A one-dimensional mixture of four Bose gases and one Fermi gas with contact repulsion

Spinless particles fill an infinite line, with ħ = 1, total density 1 and pair potentials λc δ(x − x′). We bound the ground-state energy per particle, E, at λ = 0.02, 0.1, 1 and 2.

Species | Density | Mass | c with A | c with B | c with C | c with D | c with E
A (boson) | 0.3 | 1 | 3 | 5 | 0 | 0 | 0
B (boson) | 0.1 | 1 | 5 | 4 | 1 | 4 | 1
C (boson) | 0.1 | 1 | 0 | 1 | 8 | 5 | 0
D (boson) | 0.1 | 1 | 0 | 4 | 5 | 5 | 5
E (fermion) | 0.4 | 1 | 0 | 1 | 0 | 5 | –

Bounds on E and e(γ) are rounded outwards (lower ones down, upper ones up). Gaps come from the printed numbers.

A Lieb–Liniger gas of density n, inverse mass μ and coupling g has the energy density μn³e(γ)/2, with γ = g/(μn). Here e rises from γ at weak coupling to π²/3, and is enclosed from its integral equation, at the unrounded γ. The lowest state of any symmetry is bosonic, so this is a lower bound for any set of species that share μ and g. Split H into such pieces, where the μ's of those that hold a species add to at most its 1/mass, and the g's of those that hold a pair to at most its λc. The pieces' energies add to a lower bound. Like fermions never meet, so their coupling counts as ∞.

λ | Piece | n | μ | g | γ | e(γ) ≥ | Energy
0.02 | BDE | 0.6 | 0.0063 | 0.02 | 5.29 | 1.8155 | 0.00124
0.02 | AB | 0.4 | 0.9937 | 0.06 | 0.151 | 0.12753 | 0.00406
0.02 | CD | 0.2 | 0.73 | 0.08 | 0.548 | 0.39503 | 0.00115
0.02 | C | 0.1 | 0.27 | 0.08 | 2.96 | 1.3423 | 0.00018
0.02 | E | 0.4 | 0.9937 | ∞ | ∞ | 3.2898 | 0.10461
So E ≥ 0.1112. Unused coupling: AB 0.04, BC 0.02, BD 0.06, CD 0.02, DE 0.08.
0.1 | BDE | 0.6 | 0.031 | 0.1 | 5.38 | 1.828 | 0.00612
0.1 | AB | 0.4 | 0.966 | 0.298 | 0.771 | 0.5217 | 0.01613
0.1 | CD | 0.2 | 0.64 | 0.2 | 1.56 | 0.8874 | 0.00227
0.1 | DE | 0.5 | 0.038 | 0.2 | 10.5 | 2.346 | 0.00557
0.1 | A | 0.3 | 0.034 | 0.002 | 0.196 | 0.1617 | 0.00007
0.1 | B | 0.1 | 0.003 | 0.002 | 6.67 | 2.003 | 3×10⁻⁶
0.1 | C | 0.1 | 0.36 | 0.6 | 16.7 | 2.630 | 0.00047
0.1 | E | 0.4 | 0.931 | ∞ | ∞ | 3.289 | 0.09799
So E ≥ 0.1286. Unused coupling: AB 0.202, BC 0.1, BD 0.3, CD 0.3, DE 0.2.
1 | BDE | 0.6 | 0.23 | 1 | 7.25 | 2.069 | 0.0514
1 | AB | 0.4 | 0.77 | 2.6 | 8.44 | 2.187 | 0.0539
1 | DE | 0.5 | 0.761 | 4 | 10.5 | 2.345 | 0.1115
1 | A | 0.3 | 0.23 | 0.4 | 5.80 | 1.890 | 0.0059
1 | C | 0.1 | 1 | 8 | 80.0 | 3.131 | 0.0016
1 | E | 0.4 | 0.009 | ∞ | ∞ | 3.289 | 0.0009
So E ≥ 0.225. Unused coupling: AB 2.4, BB 0.4, BC 1, BD 3, CD 5.
2 | BDE | 0.6 | 0.28 | 2 | 11.9 | 2.429 | 0.0735
2 | AB | 0.4 | 0.716 | 5 | 17.5 | 2.655 | 0.0608
2 | DE | 0.5 | 0.716 | 8 | 22.3 | 2.775 | 0.1242
2 | A | 0.3 | 0.284 | 1 | 11.7 | 2.420 | 0.0093
2 | B | 0.1 | 0.004 | 1 | 2500 | 3.284 | 7×10⁻⁶
2 | C | 0.1 | 1 | 16 | 160 | 3.209 | 0.0016
2 | E | 0.4 | 0.004 | ∞ | ∞ | 3.289 | 0.0004
So E ≥ 0.269. Unused coupling: AB 5, BC 2, BD 6, CD 10.

From above, a group of species shares one Lieb–Liniger wavefunction, with μ averaged over its particles and g over its pairs. Groups that overlap are independent, and add the mean field λc n n′ for each two of their species. Separate domains divide the line; n is then the density inside one, and its energy is weighted by its share.

λ | Group | Domain (share) | n | μ | g | γ | e(γ) ≤ | Energy
0.02 | AB | 1 (1) | 0.4 | 1 | 0.07625 | 0.191 | 0.1577 | 0.00505
0.02 | CD | 1 (1) | 0.2 | 1 | 0.115 | 0.575 | 0.4112 | 0.00164
0.02 | E | 1 (1) | 0.4 | 1 | ∞ | ∞ | 3.290 | 0.10528
Mean field adds 0.00580, so E ≤ 0.1178.
0.1 | AB | 1 (1) | 0.4 | 1 | 0.38125 | 0.953 | 0.6161 | 0.01972
0.1 | CD | 1 (1) | 0.2 | 1 | 0.575 | 2.88 | 1.319 | 0.00528
0.1 | E | 1 (1) | 0.4 | 1 | ∞ | ∞ | 3.290 | 0.10528
Mean field adds 0.02900, so E ≤ 0.1593.
1 | AB | 1 (0.86) | 20/43 | 1 | 61/16 | 8.20 | 2.166 | 0.0937
1 | C | 1 (0.86) | 5/43 | 1 | 8 | 68.8 | 3.107 | 0.0021
1 | E | 1 (0.86) | 20/43 | 1 | ∞ | ∞ | 3.290 | 0.1423
1 | D | 2 (0.14) | 5/7 | 1 | 5 | 7.00 | 2.043 | 0.0521
Mean field adds 0.0581, so E ≤ 0.349.
2 | A | 1 (0.72) | 5/12 | 1 | 6 | 14.4 | 2.549 | 0.0664
2 | C | 1 (0.72) | 5/36 | 1 | 16 | 115 | 3.179 | 0.0031
2 | E | 1 (0.72) | 5/9 | 1 | ∞ | ∞ | 3.290 | 0.2031
2 | BD | 2 (0.28) | 5/7 | 1 | 8.5 | 11.9 | 2.430 | 0.1240
So E ≤ 0.397.

Method | λ = 0.02 | λ = 0.1 | λ = 1 | λ = 2
E ≥, pieces of one species (0.04 s per λ) | 0.1085 | 0.1166 | 0.141 | 0.146
E ≥, pieces of up to two species (0.1 s) | 0.1110 | 0.1274 | 0.216 | 0.254
E ≥, pieces of up to three species (0.1 s) | 0.1112 | 0.1286 | 0.225 | 0.269
E ≥, pieces of up to four species (0.1 s) | 0.1112 | 0.1286 | 0.225 | 0.269
E ≥, pieces of up to five species (0.1 s) | 0.1112 | 0.1286 | 0.225 | 0.269
E ≤, all independent | 0.1184 | 0.1657 | 0.632 | 1.127
E ≤, one group | 1.6450 | 1.6450 | 1.645 | 1.645
E ≤, all apart | 0.2344 | 0.4165 | 1.036 | 1.254
E ≤, best grouping | 0.1178 | 0.1593 | 0.349 | 0.397
best gap/upper bound | 5.6% | 19% | 36% | 32%